Tsirelson's bound for a Bell operator with 5 + 5 observables

Hermitian operators Aᵢ on one system and Bⱼ on another all square to 1. Let E₀ be the least mean of H over all such operators and all states. Does the bound for numbers ±1 still hold?
  (a) H = A₁(B₁ + B₂) + A₂(B₁ + B₄) + A₃(B₂ − B₃ − B₄ + B₅) + A₄(B₃ − B₄ − B₅) + A₅(B₄ − B₅)
  (b) H = A₁(B₁ + B₂) + A₂(B₁ + B₄) + A₃(B₂ + B₃ + B₄ + B₅) + A₄(B₃ − B₄ + B₅) + A₅(B₄ − B₅)
  (c) H = A₁(B₁ + B₂) + A₂(2B₁ − B₄) + A₃(B₂ − 2B₃ − 2B₄ + B₅) + A₄(B₃ + B₄ + 2B₅) + A₅(B₄ − 2B₅)

Bounds are rounded outwards (lower ones down, upper ones up). Percentages come from the rounded numbers as printed.

(a) Write H = Σ AᵢCᵢ. With numbers ±1, the best A's give −Σ|Cᵢ|, and B₁ = 1 loses nothing. The signs of the B's give Σ|Cᵢ| = 5 for +++++, 9 for ++++−, 7 for +++−+, 5 for +++−−, 9 for ++−++, 7 for ++−+−, 9 for ++−−+, 5 for ++−−−, 5 for +−+++, 9 for +−++−, 3 for +−+−+, 5 for +−+−−, 5 for +−−++, 7 for +−−+−, 5 for +−−−+, 1 for +−−−−. So classically H ≥ −9.

For operators, with braces for anticommutators,
  C₁² = 2 + {B₁, B₂}
  C₂² = 2 + {B₁, B₄}
  C₃² = 4 − {B₂, B₃} − {B₂, B₄} + {B₂, B₅} + {B₃, B₄} − {B₃, B₅} − {B₄, B₅}
  C₄² = 3 − {B₃, B₄} − {B₃, B₅} + {B₄, B₅}
  C₅² = 2 − {B₄, B₅}
Weights are chosen roughly in proportion to 1/√⟨Cᵢ²⟩ at a numerical minimum of ⟨H⟩. The anticommutators cancel or fit into squares: W = 6C₁² + 6C₂² + 3C₃² + 5C₄² + 6C₅² = 63 + 6{B₁, B₂} + 6{B₁, B₄} − 3{B₂, B₃} − 3{B₂, B₄} + 3{B₂, B₅} − 2{B₃, B₄} − 8{B₃, B₅} − 4{B₄, B₅} = 110 − [(1/2)(4B₁ − 3B₂ − 3B₄)² + (1/6)(−3B₂ + 4B₃ + 3B₄ + 8B₅)² + (1/4)(4B₂ + 5B₃ + B₅)² + (1/156)(13B₃ + 17B₅)² + (3/13)B₅²] ≤ 110. As ⟨AᵢCᵢ⟩² ≤ ⟨Cᵢ²⟩, Cauchy–Schwarz gives ⟨H⟩² ≤ (1/6 + 1/6 + 1/3 + 1/5 + 1/6)·110 = 341/3, and E₀ ≥ −10.6615.

In a singlet, spin components along unit vectors a and b have the mean product −a·b, so an Aᵢ along Cᵢ gives minus its length. With Pauli matrices Z and X, take B₁ = Z, B₂ = (4/5)Z + (3/5)X, B₃ = −(4/5)Z − (3/5)X, B₄ = (3/5)Z − (4/5)X, B₅ = (3/5)Z + (4/5)X. Then
  C₁ = (9/5)Z + (3/5)X, of length 3√10/5
  C₂ = (8/5)Z − (4/5)X, of length 4√5/5
  C₃ = (8/5)Z + (14/5)X, of length 2√65/5
  C₄ = −2Z − (3/5)X, of length √109/5
  C₅ = −(8/5)X, of length 8/5
and ⟨H⟩ ≤ −10.5991, which breaks the classical bound.

Hence −10.6615 ≤ E₀ ≤ −10.5991, a gap of 3.9% of the trial state's violation of the classical bound (10.5991 − 9 = 1.5991).

(b) The signs of the B's give Σ|Cᵢ| = 9 for +++++, 9 for ++++−, 9 for +++−+, 3 for +++−−, 7 for ++−++, 9 for ++−+−, 5 for ++−−+, 5 for ++−−−, 5 for +−+++, 5 for +−++−, 5 for +−+−+, 3 for +−+−−, 3 for +−−++, 9 for +−−+−, 5 for +−−−+, 5 for +−−−−. So classically H ≥ −9.

For operators,
  C₁² = 2 + {B₁, B₂}
  C₂² = 2 + {B₁, B₄}
  C₃² = 4 + {B₂, B₃} + {B₂, B₄} + {B₂, B₅} + {B₃, B₄} + {B₃, B₅} + {B₄, B₅}
  C₄² = 3 − {B₃, B₄} + {B₃, B₅} − {B₄, B₅}
  C₅² = 2 − {B₄, B₅}
Then W = 5C₁² + 5C₂² + 4C₃² + 4C₄² + 6C₅² = 60 + 5{B₁, B₂} + 5{B₁, B₄} + 4{B₂, B₃} + 4{B₂, B₄} + 4{B₂, B₅} + 8{B₃, B₅} − 6{B₄, B₅} = 113 − [(1/9)(9B₁ − 5B₂ − 5B₄)² + (1/11)(−4B₂ + 11B₃ − 8B₅)² + (1/187)(−38B₂ + 33B₄ + 34B₅)² + (1/1071)(7B₂ − 11B₄)² + (2/7)B₄²] ≤ 113. So ⟨H⟩² ≤ (1/5 + 1/5 + 1/4 + 1/4 + 1/6)·113 = 1808/15, and E₀ ≥ −10.9788.

Take B₁ = Z, B₂ = (12/13)Z + (5/13)X, B₃ = (5/13)Z + (12/13)X, B₄ = (4/5)Z − (3/5)X, B₅ = X. Then
  C₁ = (25/13)Z + (5/13)X, of length 5√26/13
  C₂ = (9/5)Z − (3/5)X, of length 3√10/5
  C₃ = (137/65)Z + (111/65)X, of length √31090/65
  C₄ = −(27/65)Z + (164/65)X, of length √1105/13
  C₅ = (4/5)Z − (8/5)X, of length 4√5/5
and ⟨H⟩ ≤ −10.9170, which breaks the classical bound.

Hence −10.9788 ≤ E₀ ≤ −10.9170, a gap of 3.2% of the trial state's violation of the classical bound (10.917 − 9 = 1.917).

(c) The signs of the B's give Σ|Cᵢ| = 10 for +++++, 10 for ++++−, 12 for +++−+, 8 for +++−−, 8 for ++−++, 8 for ++−+−, 14 for ++−−+, 14 for ++−−−, 10 for +−+++, 10 for +−++−, 8 for +−+−+, 8 for +−+−−, 4 for +−−++, 8 for +−−+−, 10 for +−−−+, 10 for +−−−−. So classically H ≥ −14.

For operators,
  C₁² = 2 + {B₁, B₂}
  C₂² = 5 − 2{B₁, B₄}
  C₃² = 10 − 2{B₂, B₃} − 2{B₂, B₄} + {B₂, B₅} + 4{B₃, B₄} − 2{B₃, B₅} − 2{B₄, B₅}
  C₄² = 6 + {B₃, B₄} + 2{B₃, B₅} + 2{B₄, B₅}
  C₅² = 5 − 2{B₄, B₅}
Then W = 5C₁² + 3C₂² + 2C₃² + 4C₄² + 4C₅² = 89 + 5{B₁, B₂} − 6{B₁, B₄} − 4{B₂, B₃} − 4{B₂, B₄} + 2{B₂, B₅} + 12{B₃, B₄} + 4{B₃, B₅} − 4{B₄, B₅} = 155 − [(1/11)(11B₁ − 5B₂ + 6B₄)² + 2(−B₂ − 2B₃ + 2B₄ + B₅)² + (118/11)(B₂ + B₄)² + 4(B₃ − B₄)²] ≤ 155. So ⟨H⟩² ≤ (1/5 + 1/3 + 1/2 + 1/4 + 1/4)·155 = 713/3, and E₀ ≥ −15.4165.

Take B₁ = Z, B₂ = Z, B₃ = −(12/13)Z − (5/13)X, B₄ = −Z, B₅ = (5/13)Z − (12/13)X. Then
  C₁ = 2Z, of length 2
  C₂ = 3Z, of length 3
  C₃ = (68/13)Z − (2/13)X, of length 2√1157/13
  C₄ = −(15/13)Z − (29/13)X, of length √1066/13
  C₅ = −(23/13)Z + (24/13)X, of length √1105/13
and ⟨H⟩ ≤ −15.3015, which breaks the classical bound.

Hence −15.4165 ≤ E₀ ≤ −15.3015, a gap of 8.8% of the trial state's violation of the classical bound (15.3015 − 14 = 1.3015).